Thermal correlation of the spin-½ XYZ model on the honeycomb lattice with two types of bond at T = 16

The infinite honeycomb lattice has sites A and B in each cell (x,y). With a bare letter meaning cell 0, the bonds of type 1 are the translates of A–B and A–B(−1,0); those of type 2 are the translates of A–B(0,−1). Each site has Pauli matrices X, Y, Z, and H is the sum of −XᵢXⱼ + 2 YᵢYⱼ − 4 ZᵢZⱼ over bonds of type 1 and −(1/4) XᵢXⱼ + (1/2) YᵢYⱼ − ZᵢZⱼ over bonds of type 2. Bound ⟨Z₁Z₂⟩, where spin 1 is on A and spin 2 is on B, in any equilibrium state at temperature T = 16 that has all of H's symmetries.

Bounds are rounded outwards (lower ones down, upper ones up), unless marked "about". Gaps come from the printed numbers.

In equilibrium no local operator a can lower the free energy, which gives the energy–entropy balance ⟨a†[H,a]⟩/T ≥ ⟨a†a⟩ ln(⟨a†a⟩/⟨aa†⟩). The right side is convex, and so at least its tangent (1 + t)⟨a†a⟩ − c⟨aa†⟩ whenever c ≥ eᵗ.

Number the nearby sites 3 = B(−1,0), 4 = B(0,−1), 5 = A(1,0), 6 = A(0,1). Then [H, X₁] = −4iZ₁Y₂ − 8iY₁Z₂ − 4iZ₁Y₃ − 8iY₁Z₃ − iZ₁Y₄ − 2iY₁Z₄ and [H, Z₁] = 2iY₁X₂ + 4iX₁Y₂ + 2iY₁X₃ + 4iX₁Y₃ + (1/2)iY₁X₄ + iX₁Y₄, and so on. Symmetry, with complex conjugation, reduces the averages needed below to m₁ = ⟨Z₁Z₂⟩, m₂ = ⟨X₁X₂⟩, m₃ = ⟨Y₁Y₂⟩, m₄ = ⟨Y₁Y₄⟩, m₅ = ⟨Z₁Z₄⟩, m₆ = ⟨Z₂Z₃⟩, m₇ = ⟨Z₂Z₄⟩, m₈ = ⟨X₁X₄⟩, m₉ = ⟨Y₂Y₃⟩, m₁₀ = ⟨Y₂Y₄⟩, m₁₁ = ⟨X₂X₃⟩ and m₁₂ = ⟨X₂X₄⟩. Each inequality is scaled to whole numbers.

For a lower bound:
a = X₁X₂ − Y₁Y₂ has ⟨a†a⟩ = 2 + 2m₁, ⟨aa†⟩ = 2 + 2m₁ and ⟨a†[H,a]⟩ = 32m₁ + 4m₂ − 8m₃ − 2m₄ + 8m₅ + 32m₆ + 8m₇ + m₈, and with t = 0, c = 1 gives 32m₁ + 4m₂ − 8m₃ − 2m₄ + 8m₅ + 32m₆ + 8m₇ + m₈ ≥ 0.
a = −iY₂ − Z₁X₂ has ⟨a†a⟩ = 2 − 2m₁, ⟨aa†⟩ = 2 + 2m₁ and ⟨a†[H,a]⟩ = −16 + 32m₁ + 8m₂ − 4m₃ − 2m₄ + 4m₅ − 16m₆ − 4m₇ + m₈, and with t = 0, c = 1 gives −16 + 96m₁ + 8m₂ − 4m₃ − 2m₄ + 4m₅ − 16m₆ − 4m₇ + m₈ ≥ 0.
a = −iY₂ − X₁Z₂ − iY₁ − Z₁X₂ has ⟨a†a⟩ = 4 − 4m₁ + 4m₂ + 4m₃, ⟨aa†⟩ = 4 + 4m₁ − 4m₂ + 4m₃ and ⟨a†[H,a]⟩ = −24 + 56m₁ − 16m₂ − 40m₃ − 4m₄ + 8m₅ − 32m₆ − 8m₇ + 2m₈ − 16m₉ − 4m₁₀ + 8m₁₁ + 2m₁₂, and with t = 0, c = 1 gives −12 + 92m₁ − 72m₂ − 20m₃ − 2m₄ + 4m₅ − 16m₆ − 4m₇ + m₈ − 8m₉ − 2m₁₀ + 4m₁₁ + m₁₂ ≥ 0.
a = X₂ − X₁ − iY₁Z₂ + iZ₁Y₂ has ⟨a†a⟩ = 4 − 4m₁ − 4m₂ − 4m₃, ⟨aa†⟩ = 4 + 4m₁ − 4m₂ + 4m₃ and ⟨a†[H,a]⟩ = −16 + 48m₁ + 24m₂ − 4m₄ + 8m₅ − 32m₆ − 8m₇ + 2m₈ + 16m₉ + 4m₁₀ − 8m₁₁ − 2m₁₂, and with t = 1/4, c = 9/7 gives −48 + 736m₁ + 76m₂ + 568m₃ − 14m₄ + 28m₅ − 112m₆ − 28m₇ + 7m₈ + 56m₉ + 14m₁₀ − 28m₁₁ − 7m₁₂ ≥ 0.
Added with weights 27, 40, 7, 1, these make −772 + 6084m₁ + 52m₃ − 162m₄ + 432m₅ + 81m₈ ≥ 0. As no m exceeds 1 in size, m₁ ≥ 5/676, about 0.007.

For an upper bound:
a = X₁X₂ + Y₁Y₂ has ⟨a†a⟩ = 2 − 2m₁, ⟨aa†⟩ = 2 − 2m₁ and ⟨a†[H,a]⟩ = 32m₁ + 4m₂ − 8m₃ − 2m₄ + 8m₅ − 32m₆ − 8m₇ + m₈, and with t = 0, c = 1 gives 32m₁ + 4m₂ − 8m₃ − 2m₄ + 8m₅ − 32m₆ − 8m₇ + m₈ ≥ 0.
a = X₂ − X₁ + iY₁Z₂ − iZ₁Y₂ has ⟨a†a⟩ = 4 + 4m₁ − 4m₂ + 4m₃, ⟨aa†⟩ = 4 − 4m₁ − 4m₂ − 4m₃ and ⟨a†[H,a]⟩ = 16 + 48m₁ − 8m₂ − 4m₄ + 8m₅ + 32m₆ + 8m₇ + 2m₈ − 16m₉ − 4m₁₀ − 8m₁₁ − 2m₁₂, and with t = 1, c = 11/4 gives 32 − 128m₁ − 28m₂ − 152m₃ − 2m₄ + 4m₅ + 16m₆ + 4m₇ + m₈ − 8m₉ − 2m₁₀ − 4m₁₁ − m₁₂ ≥ 0.
a = X₂ + X₁ − iY₁Z₂ − iZ₁Y₂ has ⟨a†a⟩ = 4 + 4m₁ + 4m₂ − 4m₃, ⟨aa†⟩ = 4 − 4m₁ + 4m₂ + 4m₃ and ⟨a†[H,a]⟩ = 48 + 80m₁ + 56m₂ − 64m₃ − 4m₄ + 8m₅ + 32m₆ + 8m₇ + 2m₈ + 16m₉ + 4m₁₀ + 8m₁₁ + 2m₁₂, and with t = 3/2, c = 9/2 gives 88 − 184m₁ + 92m₂ + 192m₃ − 2m₄ + 4m₅ + 16m₆ + 4m₇ + m₈ + 8m₉ + 2m₁₀ + 4m₁₁ + m₁₂ ≥ 0.
a = −iY₂ − X₁Z₂ + iY₁ + Z₁X₂ has ⟨a†a⟩ = 4 + 4m₁ + 4m₂ − 4m₃, ⟨aa†⟩ = 4 − 4m₁ − 4m₂ − 4m₃ and ⟨a†[H,a]⟩ = 40 + 72m₁ + 48m₂ − 56m₃ − 4m₄ + 8m₅ + 32m₆ + 8m₇ + 2m₈ + 16m₉ + 4m₁₀ + 8m₁₁ + 2m₁₂, and with t = 3/2, c = 9/2 gives 84 − 188m₁ − 200m₂ − 92m₃ − 2m₄ + 4m₅ + 16m₆ + 4m₇ + m₈ + 8m₉ + 2m₁₀ + 4m₁₁ + m₁₂ ≥ 0.
Added with weights 7, 6, 6, 2, these make 888 − 2024m₁ + 12m₂ − 42m₄ + 112m₅ + 21m₈ + 16m₉ + 4m₁₀ + 8m₁₁ + 2m₁₂ ≥ 0. As no m exceeds 1 in size, m₁ ≤ 1105/2024, about 0.546.

Imposing this for every a on k connected sites, at 12 equally spaced t up to ±1.1, with stationarity and positive density matrices on k + 1 sites, is a semidefinite program. Gaps are relative to a 14-site cluster's uncertified 0.25.
k | shapes of k sites | unknown averages | m₁ ≥ | m₁ ≤ | gap | time
1 | 1 | 6 | −0.290 | 1.000 | 516% | 0.1 s
2 | 2 | 12 | 0.117 | 0.445 | 131% | 0.3 s
3 | 2 | 123 | 0.182 | 0.328 | 58% | 3 s

At k = 3, the range is [−1.000, 1.000] without the balance inequalities, [0.180, 0.945] with only the negative t, [0.147, 0.330] with only the positive t, and [0.178, 0.341] with four t up to ±0.9. Leaving out stationarity changes neither end by as much as 0.001. At other temperatures, with the t spaced to suit, it is [0.059, 0.067] at T = 64, [0.109, 0.143] at T = 32, [0.230, 0.704] at T = 8 and [0.226, 0.945] at T = 4.